Is there a complete gap above band 1 of a hexagonal lattice with space group P6̄?

An atom in the infinite continuum has H = −∇² + V with

V = cos z − 0.5 [sin x − sin y − sin(x − y)] cos z − 0.3 [sin(2x − y) − sin(x − 2y) − sin(x + y)].

The coordinates are the phases bᵢ·r of the cell's reciprocal basis, so ∇² = ∂x² + ∂x∂y + ∂y² + 0.5∂z², with energies in units of ħ²b₁²/2m. Reciprocal vectors G = (h, j, l) have integer entries, and |G|² = h² + hj + j² + 0.5l². Bound Δ = min E₂(k) − max E₁(k), over the whole Brillouin zone of the primitive cell.

Bounds are rounded outwards (lower ones down, upper ones up), and squared distances are rounded up. Percentages and bounds on Δ come from the printed numbers, unless marked “before rounding” or “by slope”.

Term by term V ≥ −(1×1 + 0.5×3 + 0.3×3) = −3.4, and subdividing the cell proves V ≥ v = −2.3. Treated as separate oscillators (uncertified), the wells give Δ ≈ 1.1.

well at (in units of π) | per primitive cell | V | curvatures κ | quanta √(2κ) | lowest level
(4/3, 2/3, 1) | 1 | −2.30 | 0.650, 0.650, 1.15 | 1.14, 1.14, 1.52 | −0.40
(2/3, 4/3, 0) | 1 | −0.30 | 0.150, 0.650, 0.650 | 0.548, 1.14, 1.14 | 1.11

Symmetry and time reversal leave 1/12 of the zone, a polyhedron with corners Γ = (0, 0, 0), A = (0, 0, 1/2), K′ = (2/3, −1/3, 0), K = (1/3, 1/3, 0), H′ = (2/3, −1/3, 1/2) and H = (1/3, 1/3, 1/2), where |k|² ≤ 11/24. Plane waves up to a cutoff give upper bounds. On the rest H(k) ≥ d(G) = (|G| − |k|max)² − 2.3. If every d exceeds 0.2, subtracting Σ V|G⟩⟨G|V/(d − 0.2) over them (Schur) gives a lower matrix, whose levels below 0.2 are lower bounds at every k. Where a coarse search puts the edges, the two matrices give:

G² up to | waves | least d | E₁ at H′ | E₂ at M = (1/2, 0, 0)
2 | 23 | (√3 − 0.677)² − 2.3 ≈ −1.2 | ≤ −0.521, no lower bound | ≤ −0.218, no lower bound
4.5 | 73 | (√5 − 0.677)² − 2.3 ≈ 0.1 | ≤ −0.667, no lower bound | ≤ −0.301, no lower bound
7.5 | 157 | (√8 − 0.677)² − 2.3 ≈ 2.3 | [−0.6987, −0.6940] | [−0.3141, −0.3124]
11.5 | 273 | (√12 − 0.677)² − 2.3 ≈ 5.5 | [−0.69614, −0.69580] | [−0.31323, −0.31295]

With 273 waves, the symmetry points and corners show that Δ ≤ −0.312 + 0.697 = 0.385:

k | levels for V = 0 | E₁ | E₂
Γ | 0, 1/2 (×2) | [−0.793, −0.792] | [0.067, 0.068]
A | 1/8 (×2) | [−0.792, −0.790] | [0.069, 0.070]
M = (1/2, 0, 0) | 1/4 (×2) | [−0.710, −0.709] | [−0.314, −0.312]
K′ | 1/3 (×3) | [−0.697, −0.696] | [−0.304, −0.303]
L = (1/2, 0, 1/2) | 3/8 (×4) | [−0.709, −0.708] | [−0.310, −0.309]
H′ | 11/24 (×6) | [−0.697, −0.695] | [−0.302, −0.301]

In between, use that H(k) − |k|² is affine in k. Cut the domain into eight cells and freeze the lowest state of each centre. Its energy is at least E₁ and convex in k, so the corners prove E₁ ≤ −0.550:

corners (worst 6 cells) | top Ritz value there
Γ, K′, K, H | −0.656, −0.561, −0.613, −0.550
(1/3, −1/6, 1/4), A, H′, H | −0.719, −0.720, −0.581, −0.558
(1/6, 1/6, 1/4), A, (1/3, −1/6, 1/4), H | −0.735, −0.744, −0.714, −0.559
Γ, K′, (1/3, −1/6, 1/4), (1/6, 1/6, 1/4) | −0.745, −0.560, −0.735, −0.715
(1/6, 1/6, 1/4), K′, (1/3, −1/6, 1/4), H | −0.716, −0.567, −0.716, −0.565
(1/3, −1/6, 1/4), (1/2, 0, 1/4), H′, H | −0.680, −0.692, −0.622, −0.594

For E₂, cut the domain afresh, and in each cell add to the lower matrix a large multiple of the projector on the centre's lowest state. That has rank one, so the least eigenvalue μ is still at most E₂. For any point c, μ − |k − c|² is concave in k, so its least value at the corners bounds the whole cell. With rounded entries this gives E₂ ≥ −0.460:

corners (worst 6 cells) | μ there | c | squared distance to c | least difference
Γ, K′, K, (1/6, 1/6, 1/4) | 0.020, −0.381, −0.366, −0.204 | (0.51, −0.01, 0) | 0.256, 0.079, 0.089, 0.120 | −0.460
(1/6, 1/6, 1/4), K′, K, H | −0.238, −0.356, −0.325, −0.323 | (0.51, −0.02, 0.23) | 0.089, 0.101, 0.121, 0.131 | −0.457
(1/3, −1/6, 1/4), K′, H′, H | −0.234, −0.327, −0.325, −0.348 | (0.49, 0.02, 0.26) | 0.089, 0.128, 0.123, 0.103 | −0.455
(1/3, −1/6, 1/4), A, H′, H | −0.203, 0.022, −0.368, −0.370 | (0.5, 0, 0.5) | 0.115, 0.250, 0.084, 0.084 | −0.454
Γ, A, (1/3, −1/6, 1/4), H | 0.052, 0.055, −0.211, −0.399 | (0.33, 0.25, 0.46) | 0.360, 0.255, 0.195, 0.009 | −0.408
Γ, K′, (1/3, −1/6, 1/4), (1/6, 1/6, 1/4) | 0.040, −0.383, −0.204, −0.206 | (0.57, −0.24, 0.05) | 0.247, 0.011, 0.065, 0.185 | −0.394

Conversely, E₁ ≥ −0.69614 at H′ and E₂ ≤ −0.31295 at M = (1/2, 0, 0), so Δ ≤ 0.38319. The slack is the distance to that, as a share of its size. Now bisect the worst cell repeatedly, each half keeping its parent's bound if that is better. Here the corner values and distances aren't rounded. For comparison, the last column uses only that √(E + 2.3) has slope at most 1 in k, with at least as many cells.

cells | max E₁ ≤ | min E₂ ≥ | Δ ≥ | slack | time | Δ ≥, by slope
3 + 3 | −0.537 | −0.472 | 0.065 | 83% | 0.7 s | −1.806
8 + 8 | −0.550 | −0.457 | 0.093 | 76% | 2.4 s | −1.548
40 + 40 | −0.641 | −0.351 | 0.290 | 24% | 12 s | −0.717
200 + 200 | −0.685 | −0.323 | 0.362 | 5.5% | 57 s | −0.301
800 + 800 | −0.6948 | −0.3137 | 0.3811 | 0.55% | 200 s | −0.032

So 0.3811 ≤ Δ ≤ 0.38319, and the gap is complete. Before rounding, the cutoff's uncertainty in the two levels behind the upper bound makes up 29% of this interval. The cells that could still hold the edges are too spread out to locate them. The oscillator estimate is about 2.9 times the gap.

The same proof at other depths gives:

V scaled by | max E₁ | min E₂ | Δ
0.25 | [0.241, 0.250] | [0.200, 0.206] | [−0.050, −0.035]
0.5 | [−0.034, −0.022] | [0.076, 0.084] | [0.098, 0.118]
0.75 | [−0.351, −0.338] | [−0.104, −0.095] | [0.234, 0.256]
1 | [−0.69614, −0.6948] | [−0.3137, −0.31295] | [0.3811, 0.38319]

The gap opens between 0.25 and 0.5 times this depth.